A sum of squares for a cluster–Ising model on the complete graph of five sites

Each site has a spin ½ with Pauli matrices X, Y, Z, and a string is a product of these. Enclose the lowest eigenvalue E₀ of
  (a) H = −X₁Z₂Z₃Z₄Z₅ − Z₁X₂Z₃Z₄Z₅ − Z₁Z₂X₃Z₄Z₅ − Z₁Z₂Z₃X₄Z₅ − Z₁Z₂Z₃Z₄X₅ − 2Z₁Z₂ − 2Z₁Z₃ − 2Z₁Z₄ − 2Z₁Z₅ − 2Z₂Z₃ − 2Z₂Z₄ − 2Z₂Z₅ − 2Z₃Z₄ − 2Z₃Z₅ − 2Z₄Z₅
  (b) H = −2X₁Z₂Z₃Z₄Z₅ − 2Z₁X₂Z₃Z₄Z₅ − 2Z₁Z₂X₃Z₄Z₅ − 2Z₁Z₂Z₃X₄Z₅ − 2Z₁Z₂Z₃Z₄X₅ − X₁X₂ − X₁X₃ − X₁X₄ − X₁X₅ − X₂X₃ − X₂X₄ − X₂X₅ − X₃X₄ − X₃X₅ − X₄X₅

Bounds are rounded outwards (lower ones down, upper ones up). Percentages come from the rounded numbers as printed.

(a) Giving each term its own lowest eigenvalue, E₀ ≥ −25. The aim is to write the energy as a constant plus squares A†A, whose means cannot be negative. H is unchanged by the site permutations (1 2 3 4 5) and (1 2). Average the ground state over the group that these generate, and write ≃ between operators that then have equal means. Then H ≃ −5Z₁Z₂Z₃Z₄X₅ − 20Z₁Z₂. In A†A, two strings with real coefficients leave a cross term only if they commute, and a relative factor i reverses that. Take
  A₁ = 10Z₁Z₅ − 10Z₃Z₅ − iY₁Z₂ + 3iZ₁Z₂Y₃Z₄ − iZ₁Z₂Y₃Z₅
    A₁†A₁ = 211 − 200Z₁Z₃ − 20X₁Z₂Z₅ − 60Z₁Z₂X₃Z₄Z₅ + 20Z₁Z₂X₃ − 6Z₄Z₅ ≃ 211 − 206Z₁Z₂ − 60Z₁Z₂Z₃Z₄X₅
Let W = A₁†A₁, and compare it with the energy term by term:
operator | coefficient in W | in 12H
Z₁Z₂Z₃Z₄X₅ | −60 | −60
Z₁Z₂ | −206 | −240
1 | 211 | 0
So 12H ≃ W − 211 − 34Z₁Z₂. As ⟨W⟩ ≥ 0 and no string's mean exceeds 1 in size, E₀ ≥ (−211 − 34)/12 = −245/12 ≥ −20.4167.

For an upper bound, take the uniform mixture with Z₁Z₂ = Z₁Z₃ = Z₁Z₅ = Z₄Z₅ = 1. Only products of the fixed strings have nonzero means, so ⟨X₁Z₂Z₃Z₄Z₅⟩ = ⟨Z₁X₂Z₃Z₄Z₅⟩ = ⟨Z₁Z₂X₃Z₄Z₅⟩ = ⟨Z₁Z₂Z₃X₄Z₅⟩ = ⟨Z₁Z₂Z₃Z₄X₅⟩ = 0, ⟨Z₁Z₄⟩ = ⟨Z₂Z₃⟩ = ⟨Z₂Z₄⟩ = ⟨Z₂Z₅⟩ = ⟨Z₃Z₄⟩ = ⟨Z₃Z₅⟩ = 1. This gives ⟨H⟩ = −2 − 2 − 2 − 2 − 2 − 2 − 2 − 2 − 2 − 2 = −20.

Hence −20.4167 ≤ E₀ ≤ −20, a gap of 2.1% of the trial energy's depth below the spectrum's mean (at 0). Numerically (uncertified) E₀ ≈ −20.3137, so the upper bound has 75% of the slack.

(b) Term by term, E₀ ≥ −20. Average as before. Then H ≃ −10Z₁Z₂Z₃Z₄X₅ − 10X₁X₂. Take
  A₁ = 2Z₁Z₂X₃Z₄Z₅ + 10Z₁Z₂Z₃X₄Z₅ + X₁X₂ − 2X₂X₄ − 2X₂X₅ − 10X₃X₄ + 7X₃X₅ + 2Y₁Y₃ − 6Y₃Y₄ − 2Y₃Y₅ + 2iZ₁Z₂Z₃Y₄ − 17iZ₁Z₂Y₃Z₅ − 2iZ₁Y₃Z₄Z₅ + iZ₁Z₂Y₄Z₅ + iZ₁Z₂Z₃Y₅
    A₁†A₁ = 605 + 6Y₃Y₄ − 4Y₁Y₂X₃Z₄Z₅ + 8Z₁Y₂X₃Y₄Z₅ + 8Z₁Y₂X₃Z₄Y₅ + 8X₁Z₂Z₃Z₄Z₅ − 364Z₁Z₂Z₃X₄Z₅ − 8Z₁Z₂Z₃Z₄X₅ − 72Z₃Z₄ + 8Z₂Z₃ − 336X₃X₄ − 20Y₁Y₂Z₃X₄Z₅ + 36Z₁Y₂Z₃X₄Y₅ − 160Z₁Z₂Y₃X₄Y₅ − 40X₁Z₂X₃X₄Z₅ − 100Z₁Z₂X₃Z₄Z₅ + 40Z₁Z₂X₃X₄X₅ − 40Z₄Z₅ − 112X₄X₅ − 4X₁X₄ − 4X₁X₅ − 20X₁X₂X₃X₄ + 14X₁X₂X₃X₅ − 12X₁X₂Y₃Y₄ − 4X₁X₂Y₃Y₅ − 4Y₁X₂Y₃Z₄Z₅ + 12X₂X₃ + 12X₂X₃X₄X₅ − 8Y₁X₂Y₃X₄ + 8X₂Y₃X₄Y₅ + 68Z₁Y₂Y₃X₄Z₅ + 8Z₁X₂Y₃Y₄Z₅ − 8Y₁X₂Y₃X₅ + 24X₂Y₃Y₄X₅ − 8Z₁Y₂Z₃Y₄X₅ + 8Z₁X₂Y₃Z₄Y₅ + 32Z₃Z₅ + 32Z₁Z₂Y₃Y₄X₅ + 34Z₁Z₂X₃Y₄Y₅ − 24Y₁Y₄ − 8Y₁Y₅ + 68X₁Z₂Z₅ + 8X₁Z₄Z₅ − 4X₁Z₂Y₃Y₄Z₅ + 28Y₄Y₅ + 28Z₁Z₂X₃ − 24Z₁X₄Z₅ − 68Z₁Z₂X₅ − 8Z₁Z₄X₅ − 8Z₂X₃X₄Z₅ + 68Z₂Z₄ − 34X₃X₅ − 4Z₂X₃Z₄X₅ ≃ 605 + 2Y₁Y₂ + 2Y₁Y₂Z₃Z₄X₅ − 464Z₁Z₂Z₃Z₄X₅ − 4Z₁Z₂ − 478X₁X₂ + 6X₁X₂X₃X₄ + 4Z₁Z₂X₃ − 12Z₁Z₂X₃X₄
Let W = A₁†A₁:
operator | in W | in 48H
Z₁Z₂Z₃Z₄X₅ | −464 | −480
X₁X₂ | −478 | −480
Y₁Y₂ | 2 | 0
Y₁Y₂Z₃Z₄X₅ | 2 | 0
Z₁Z₂ | −4 | 0
X₁X₂X₃X₄ | 6 | 0
Z₁Z₂X₃ | 4 | 0
Z₁Z₂X₃X₄ | −12 | 0
1 | 605 | 0
So 48H ≃ W − 605 − 16Z₁Z₂Z₃Z₄X₅ − 2X₁X₂ − 2Y₁Y₂ − 2Y₁Y₂Z₃Z₄X₅ + 4Z₁Z₂ − 6X₁X₂X₃X₄ − 4Z₁Z₂X₃ + 12Z₁Z₂X₃X₄. Thus E₀ ≥ (−605 − 16 − 2 − 2 − 2 − 4 − 6 − 4 − 12)/48 = −653/48 ≥ −13.6042.

For an upper bound, start from the uniform mixture with X₁X₂ = X₁X₃ = X₂X₅ = X₄X₅ = 1. With c = cos θ and s = sin θ, U = exp(iθG/2) has U†PU = cP + i·sPG if P anticommutes with G. Apply U in turn for
  G = Z₁Z₂Z₃Y₄, c₁ = 15/17, s₁ = 8/17
  G = Y₁Z₂Z₄Z₅, c₂ = 15/17, s₂ = 8/17
  G = Y₁Z₃Z₄Z₅, c₃ = 15/17, s₃ = 8/17
  G = Z₂Y₃Z₄Z₅, c₄ = 12/13, s₄ = 5/13
Only products of the fixed strings have nonzero means in the starting state, so ⟨X₁Z₂Z₃Z₄Z₅⟩ = c₂s₄ = 75/221, ⟨Z₁X₂Z₃Z₄Z₅⟩ = s₃ = 8/17, ⟨Z₁Z₂X₃Z₄Z₅⟩ = s₂c₄ = 96/221, ⟨Z₁Z₂Z₃X₄Z₅⟩ = 0, ⟨Z₁Z₂Z₃Z₄X₅⟩ = s₁ = 8/17, ⟨X₁X₂⟩ = c₃c₄ = 180/221, ⟨X₁X₃⟩ = c₂c₄ = 180/221, ⟨X₁X₄⟩ = c₄ = 12/13, ⟨X₁X₅⟩ = c₁c₄ = 180/221, ⟨X₂X₃⟩ = c₂c₃ = 225/289, ⟨X₂X₄⟩ = c₃ = 15/17, ⟨X₂X₅⟩ = c₁c₃ = 225/289, ⟨X₃X₄⟩ = c₂ = 15/17, ⟨X₃X₅⟩ = c₁c₂ = 225/289, ⟨X₄X₅⟩ = c₁ = 15/17. This gives ⟨H⟩ = −2·(75/221) − 2·(8/17) − 2·(96/221) − 2·(8/17) − 180/221 − 180/221 − 12/13 − 180/221 − 225/289 − 15/17 − 225/289 − 15/17 − 225/289 − 15/17 ≤ −11.7790.

Hence −13.6042 ≤ E₀ ≤ −11.7790, a gap of 15% of the trial energy's depth below the spectrum's mean (at 0). Numerically E₀ ≈ −12.7948, so the upper bound has 56% of the slack.